A one-dimensional cluster ABCD with contact forces

The real line holds one particle A of mass 2, one particle B of mass 1, one particle C of mass 5 and a fixed centre D. H = Σpᵢ²/2mᵢ + Σgᵢⱼδ(xᵢ − xⱼ) over six pairs (ħ = 1), where g(AB) = 1, g(AC) = −1, g(AD) = −1, g(BC) = −2, g(BD) = −4 and g(CD) = −3. Is ABCD stable, and where is the bottom E of its spectrum?

Decimal bounds, including those on the margin of stability, are rounded outwards (lower ones down, upper ones up). Percentages come from the printed bounds.

A pair of reduced mass μ has the cusp exp(−κ|x|), with κ = −μg: κ(AB) = −1 × 2/3 = −2/3, κ(AC) = 1 × 10/7 = 10/7, κ(AD) = 1 × 2 = 2, κ(BC) = 2 × 5/6 = 5/3, κ(BD) = 4 × 1 = 4 and κ(CD) = 3 × 5 = 15. So AC is bound at −½ × 10/7 × 1 = −5/7, AD is bound at −½ × 2 × 1 = −1, BC is bound at −½ × 5/3 × 2 = −5/3, BD is bound at −½ × 4 × 4 = −8 and CD is bound at −½ × 15 × 3 = −45/2.

Share each particle's kinetic energy equally among its attractive pairs (two for A, two for B, three for C), which then have reduced masses μ(AC) = 60/19, μ(AD) = 4, μ(BC) = 30/17, μ(BD) = 2 and μ(CD) = 15. Dropping the AB repulsion leaves E ≥ −Σμg²/2 = −58533/646 ≥ −90.6084.

Barta: E is at least the least Hψ/ψ of any positive ψ. The product ψ of the six cusps cancels every δ, and decays in each gap at the rate a = Σκ of the pairs spanning it. With vᵢ = −∂ᵢ ln ψ/mᵢ, the twelve orderings up to reflection have
ordering | a | v | Hψ/ψ = −Σ½mv² | probability
ABCD | 58/21, 191/21, 21 | −29/21, −19/3, −50/21, 0 | −4553/126 | 0.1090
ABDC | 58/21, 191/21, 380/21 | −29/21, −19/3, 0, 76/21 | −6893/126 | 0.1265
ACBD | 58/21, 18, 21 | −29/21, −64/21, −3, 0 | −3733/126 | 0.0551
ACDB | 58/21, 18, 5 | −29/21, −64/21, 0, 5 | −4741/126 | 0.2313
ADBC | 58/21, 415/21, 380/21 | −29/21, 0, 5/3, 76/21 | −4541/126 | 0.0582
ADCB | 58/21, 415/21, 5 | −29/21, 0, 62/21, 5 | −4561/126 | 0.2107
BACD | 5, 191/21, 21 | −5, −43/21, −50/21, 0 | −3889/126 | 0.0602
BADC | 5, 191/21, 380/21 | −5, −43/21, 0, 76/21 | −6229/126 | 0.0699
BCAD | 5, 415/21, 21 | −5, −62/21, −13/21, 0 | −4369/126 | 0.0277
BDAC | 5, 18, 380/21 | −5, 0, −1/21, 76/21 | −5701/126 | 0.0353
CABD | 380/21, 18, 21 | −76/21, 1/21, −3, 0 | −4693/126 | 0.0084
CBAD | 380/21, 415/21, 21 | −76/21, −5/3, −13/21, 0 | −4349/126 | 0.0077
The least value, in ABDC, proves E ≥ −6893/126 ≥ −54.7064. The probabilities go as 1/Πa, and averaging with their unrounded values gives E ≤ −39.3690.

The v need not be a gradient. Squaring ∂ᵢ + mᵢvᵢ proves E ≥ −max Σ½mv² whenever the separation speeds of two neighbours, before and after their exchange, add up to at least −2g: −2 for AB, 2 for AC, 2 for AD, 4 for BC, 8 for BD and 6 for CD. The centre D keeps v = 0. The optimum rounds to this, with v reversed and negated in mirror images.
ordering | v | Σ½mv²
ABCD | −1.08, −6.01, −2.88, 0 | 39.96245
ABDC | −0.97, −5.39, 0, 3.12 | 39.80295
ACBD | −1.68, −3.64, −2.77, 0 | 39.78285
ACDB | −1.55, −3.08, 0, 5.23 | 39.79495
ADBC | −1.32, 0, 2.61, 3.73 | 39.9307
ADCB | −1.36, 0, 2.92, 5.8 | 39.9856
BACD | −5.33, −2.4, −2.83, 0 | 39.9867
BADC | −4.53, −2.11, 0, 3.17 | 39.8348
BCAD | −5.62, −3.07, −0.64, 0 | 39.76405
BDAC | −4.59, 0, −0.11, 3.42 | 39.78715
CABD | −3.68, 0.28, −3.41, 0 | 39.74845
CBAD | −3.82, −2.37, −0.68, 0 | 39.75185
In ACDB, for instance, AC has −1.53 + 3.53 = 2 with CADB, CD has 3.08 + 2.92 = 6 with ADCB and DB has 5.23 + 2.77 = 8 with ACBD. Hence E ≥ −39.9867.

For an upper bound, let the rate in a gap depend freely on the two groups that it separates: a = 2.7 for A–BCD, 5.2 for B–ACD, 17.2 for C–ABD, 21.8 for D–ABC, 8.5 for AB–CD, 18.5 for AC–BD and 19.9 for AD–BC.
ordering | probability | v | Σ½mv² | contacts Σga
ABCD | 0.1133 | −1.35, −5.8, −2.66, 0 | 36.33 | 2.7 − 17 − 65.4 = −79.7
ABDC | 0.1436 | −1.35, −5.8, 0, 3.44 | 48.23 | 2.7 − 34 − 51.6 = −82.9
ACBD | 0.0521 | −1.35, −3.16, −3.3, 0 | 32.23 | −2.7 − 37 − 87.2 = −126.9
ACDB | 0.2182 | −1.35, −3.16, 0, 5.2 | 40.31 | −2.7 − 55.5 − 20.8 = −79
ADBC | 0.0613 | −1.35, 0, 2.7, 3.44 | 35.05 | −2.7 − 79.6 − 34.4 = −116.7
ADCB | 0.2029 | −1.35, 0, 2.94, 5.2 | 36.95 | −2.7 − 59.7 − 10.4 = −72.8
BACD | 0.0588 | −5.2, −1.65, −2.66, 0 | 33.93 | 5.2 − 8.5 − 65.4 = −68.7
BADC | 0.0746 | −5.2, −1.65, 0, 3.44 | 45.83 | 5.2 − 8.5 − 51.6 = −54.9
BCAD | 0.0251 | −5.2, −2.94, −0.95, 0 | 36.03 | −10.4 − 19.9 − 21.8 = −52.1
BDAC | 0.0343 | −5.2, 0, 0.65, 3.44 | 43.53 | −20.8 − 18.5 − 17.2 = −56.5
CABD | 0.0082 | −3.44, −0.65, −3.3, 0 | 35.45 | −17.2 + 18.5 − 87.2 = −85.9
CBAD | 0.0076 | −3.44, −2.7, −0.95, 0 | 34.13 | −34.4 + 19.9 − 21.8 = −36.3
The unrounded entries give E ≤ −39.5468, and sums of 3, 8 and 24 such functions give −39.5707, −39.6313 and −39.6656 (1.2 s).

Against E ≤ −39.6656, relative gaps are 128% for shared kinetic energy, 38% for Barta and 0.52% for the unrounded v, whose bound is −39.8711 (20 ms). Dropping the AB repulsion lowers that to −41.718. Uncertified, the optimum's multipliers (and the trial state) give probability 0.211 (0.215) to ACDB, 0.192 (0.200) to ADCB and 0.173 (0.152) to ABDC, the trial state's three likeliest orderings, while ⟨δ⟩ is 1.48 (1.64) for AB, 2.60 (2.56) for AC, 2.65 (2.71) for AD, 4.44 (4.35) for BC, 5.09 (5.06) for BD and 15.57 (15.60) for CD.

The same bound on the fragments gives thresholds of at least −38.1805 for A + BCD, at least −26.0245 for B + ACD, −45/2 for AB + CD, −61/7 for AC + BD, at least −8.1176 for C + ABD, −8/3 for AD + BC and at least −1.9080 for D + ABC. So ABCD is stable, by at least 1.4851, or about 3.7% of |E|.